Counting the bound states of the well 1/(1 + r²)^(3/2)

In the continuum in three dimensions, H = −∇² + V(r) (ħ = 1, mass ½), with V(r) = −250/(1 + r²)^(3/2). For E = 0, −40 and −90, limit the number N(ℓ) of levels below E with angular momentum ℓ, and the total Σ(2ℓ + 1)N(ℓ).

Limits and their constants are rounded outwards to the digits shown (lower ones down, upper ones up), before being turned into whole counts. The tables' limits and the percentages come from the printed numbers.

In t = ln r, N(ℓ) counts the levels of −d²/dt² − q below −λ², where λ = ℓ + ½ and q = r²(E − V). At E = 0, q = 250r²/(1 + r²)^(3/2), which peaks at r ≈ 1.4. As q ≤ 96.23 ≤ 10.5², only ℓ ≤ 9 can count (Hardy). Each nodal interval needs its own share of ∫q₊^p dt, where q₊ = max(q, 0) (Bargmann for p = 1, otherwise Glaser–Martin–Grosse–Thirring):
∫q₊ dt = 250, times 1/2, gives N ≤ 125.0/λ
∫q₊² dt = 15625, times 3/16, gives N ≤ 2930/λ³
∫q₊⁴ dt = 97656250, times 945/8192, gives N ≤ 11266000/λ⁷
∫√q₊ dt ≈ 41.458, times 2/π, gives N ≤ 26.40, as V is monotonic (Calogero–Cohn)
Solvable wells in t, with y ∝ r^b, give both limits. Pöschl and Teller's c + Ay/(1 + y)² has ⌈(√(A + b²/4) − 2√(λ² − c))/b − ½⌉ levels. A negative count means none. Interval arithmetic proves:
(a) Aimed at ℓ = 6, y = r/1.5 allows q ≥ −98.4 + 760y/(1 + y)², so N ≥ ⌈27.072 − 2√(λ² + 98.4)⌉.
(b) Aimed at ℓ = 0, y = (r/1.9)^(3/2) allows q ≥ −1.28 + 312y/(1 + y)², so N ≥ ⌈11.286 − 4√(λ² + 1.28)/3⌉.
(c) Aimed at ℓ = 6, y = (r/1.5)² allows q ≤ 24.77 + 300y/(1 + y)², so N ≤ ⌈8.175 − √(λ² − 24.77)⌉ for λ² > 24.77.
(d) Aimed at ℓ = 0, y = (r/1.7)^(5/4) allows q ≤ 0.23 + 400y/(1 + y)², so N ≤ ⌈15.508 − 8√(λ² − 0.23)/5⌉.
The table has the three integral limits that depend on λ, which are to be rounded down, and the lettered ones, which are to be rounded up. Then come the range that all the limits prove, Calogero and Cohn's included, and the true N from a validated node count.
ℓ | p=1 | p=2 | p=4 | (a) | (b) | (c) | (d) | proved | N
0 | 250 | 23500 | 1450000000 | 7.20 | 9.63 | none | 15.29 | 10–16 | 12
1 | 83.4 | 869 | 660000 | 7.007 | 8.78 | none | 13.24 | 9–14 | 11
2 | 50.0 | 188 | 18500 | 6.61 | 7.62 | none | 11.59 | 8–12 | 10
3 | 35.8 | 68.4 | 1760 | 6.03 | 6.38 | none | 9.97 | 7–10 | 8
4 | 27.8 | 32.2 | 302 | 5.28 | 5.09 | none | 8.35 | 6–9 | 7
5 | 22.8 | 17.7 | 73.9999 | 4.38 | 3.79 | 5.84 | 6.75 | 5–6 | 5
6 | 19.3 | 10.7 | 22.99 | 3.35 | 2.48 | 3.995 | 5.14 | 4 | 4
7 | 16.7 | 6.95 | 8.44 | 2.20 | 1.17 | 2.57 | 3.54 | 3 | 3
8 | 14.8 | 4.78 | 3.52 | 0.94 | −0.15 | 1.29 | 1.93 | 1–2 | 2
9 | 13.2 | 3.42 | 1.62 | −0.40 | −1.48 | 0.09 | 0.33 | 0–1 | 0
The total, 400, is bracketed by 10 + 27 + 40 + 49 + 54 + 55 + 52 + 45 + 17 = 349 and 16 + 42 + 60 + 70 + 81 + 66 + 52 + 45 + 34 + 19 = 485. For ℓ ≤ 9, Bargmann alone allows 2451, and all the integrals 1127. Numerically, as λ rises from ½, N drops at λ ≈ 1.15313, 1.84463, 2.54796, 3.26337, 3.99094, 4.73068, 5.48245, 6.24604, 7.02112, 7.80733, 8.60420 and 9.41128. These have Σλ ≈ 62.10313 and Σλ³ ≈ 2929.576, which are 50% and 99.99% of their Lieb–Thirring limits, 125.0 and 2930.

At E = −40, q = 250r²/(1 + r²)^(3/2) − 40r², which peaks at r ≈ 0.86 and vanishes at 1.55. As q ≤ 51.01 ≤ 7.5², only ℓ ≤ 6 can count. The integrals are about 66.419, 2364.8, 4346000 and 13.756, so N ≤ 33.21/λ, 443.4/λ³, 501400/λ⁷ and 8.76.
Morse's c + A(2y − y²) has ⌈(√A − √(λ² − c))/|b| − ½⌉ levels.
(a) Aimed at ℓ = 4, y = r/0.86 allows q ≥ −37.04 + 87(2y − y²), so N ≥ ⌈8.827 − √(λ² + 37.04)⌉.
(b) Aimed at ℓ = 0, y = (r/0.95)^(3/2) allows q ≥ −1.01 + 45(2y − y²), so N ≥ ⌈3.972 − 2√(λ² + 1.01)/3⌉.
(c) Aimed at ℓ = 4, y = (r/0.79)³ allows q ≤ 7.06 + 188y/(1 + y)², so N ≤ ⌈4.098 − 2√(λ² − 7.06)/3⌉ for λ² > 7.06.
(d) Aimed at ℓ = 0, y = (r/0.68)^(5/2) allows q ≤ 0.19 + 248y/(1 + y)², so N ≤ ⌈5.820 − 4√(λ² − 0.19)/5⌉.
ℓ | p=1 | p=2 | p=4 | (a) | (b) | (c) | (d) | proved | N
0 | 66.5 | 3550 | 64200000 | 2.72 | 3.22 | none | 5.63 | 4–6 | 4
1 | 22.2 | 132 | 29400 | 2.55 | 2.76 | none | 4.68 | 3–5 | 4
2 | 13.3 | 28.4 | 822 | 2.24 | 2.17 | none | 3.86 | 3–4 | 3
3 | 9.49 | 10.4 | 77.94 | 1.80 | 1.54 | 2.58 | 3.05 | 2–3 | 2
4 | 7.38 | 4.87 | 13.5 | 1.25 | 0.89 | 1.68 | 2.24 | 2 | 2
5 | 6.04 | 2.67 | 3.30 | 0.62 | 0.24 | 0.89 | 1.44 | 1 | 1
6 | 5.11 | 1.62 | 1.03 | −0.08 | −0.42 | 0.15 | 0.64 | 0–1 | 0
The total, 74, is bracketed by 4 + 9 + 15 + 14 + 18 + 11 = 71 and 6 + 15 + 20 + 21 + 18 + 11 + 13 = 104.

At E = −90, q = 250r²/(1 + r²)^(3/2) − 90r², which peaks at r ≈ 0.62 and vanishes at 0.988. As q ≤ 24.41 ≤ 5.5², only ℓ ≤ 4 can count. The integrals are about 28.233, 471.82, 196070 and 8.6724, so N ≤ 14.12/λ, 88.47/λ³, 22620/λ⁷ and 5.53.
(a) Aimed at ℓ = 0, y = (r/0.62)^(3/2) allows q ≥ −1.84 + 23(2y − y²), so N ≥ ⌈2.697 − 2√(λ² + 1.84)/3⌉.
(b) Aimed at ℓ = 3, y = (r/0.57)⁴ allows q ≤ 6.44 + 80y/(1 + y)², so N ≤ ⌈1.792 − √(λ² − 6.44)/2⌉ for λ² > 6.44.
(c) Aimed at ℓ = 0, y = (r/0.53)^(5/2) allows q ≤ 0.17 + 104y/(1 + y)², so N ≤ ⌈3.610 − 4√(λ² − 0.17)/5⌉.
ℓ | p=1 | p=2 | p=4 | (a) | (b) | (c) | proved | N
0 | 28.3 | 708 | 2900000 | 1.73 | none | 3.39 | 2–4 | 3
1 | 9.42 | 26.3 | 1330 | 1.34 | none | 2.46 | 2–3 | 2
2 | 5.65 | 5.67 | 37.1 | 0.80 | none | 1.64 | 1–2 | 1
3 | 4.04 | 2.07 | 3.52 | 0.19 | 0.59 | 0.83 | 1 | 1
4 | 3.14 | 0.98 | 0.61 | −0.44 | −0.06 | 0.03 | 0 | 0
The total, 21, is bracketed by 2 + 6 + 5 + 7 = 20 and 4 + 9 + 10 + 7 = 30.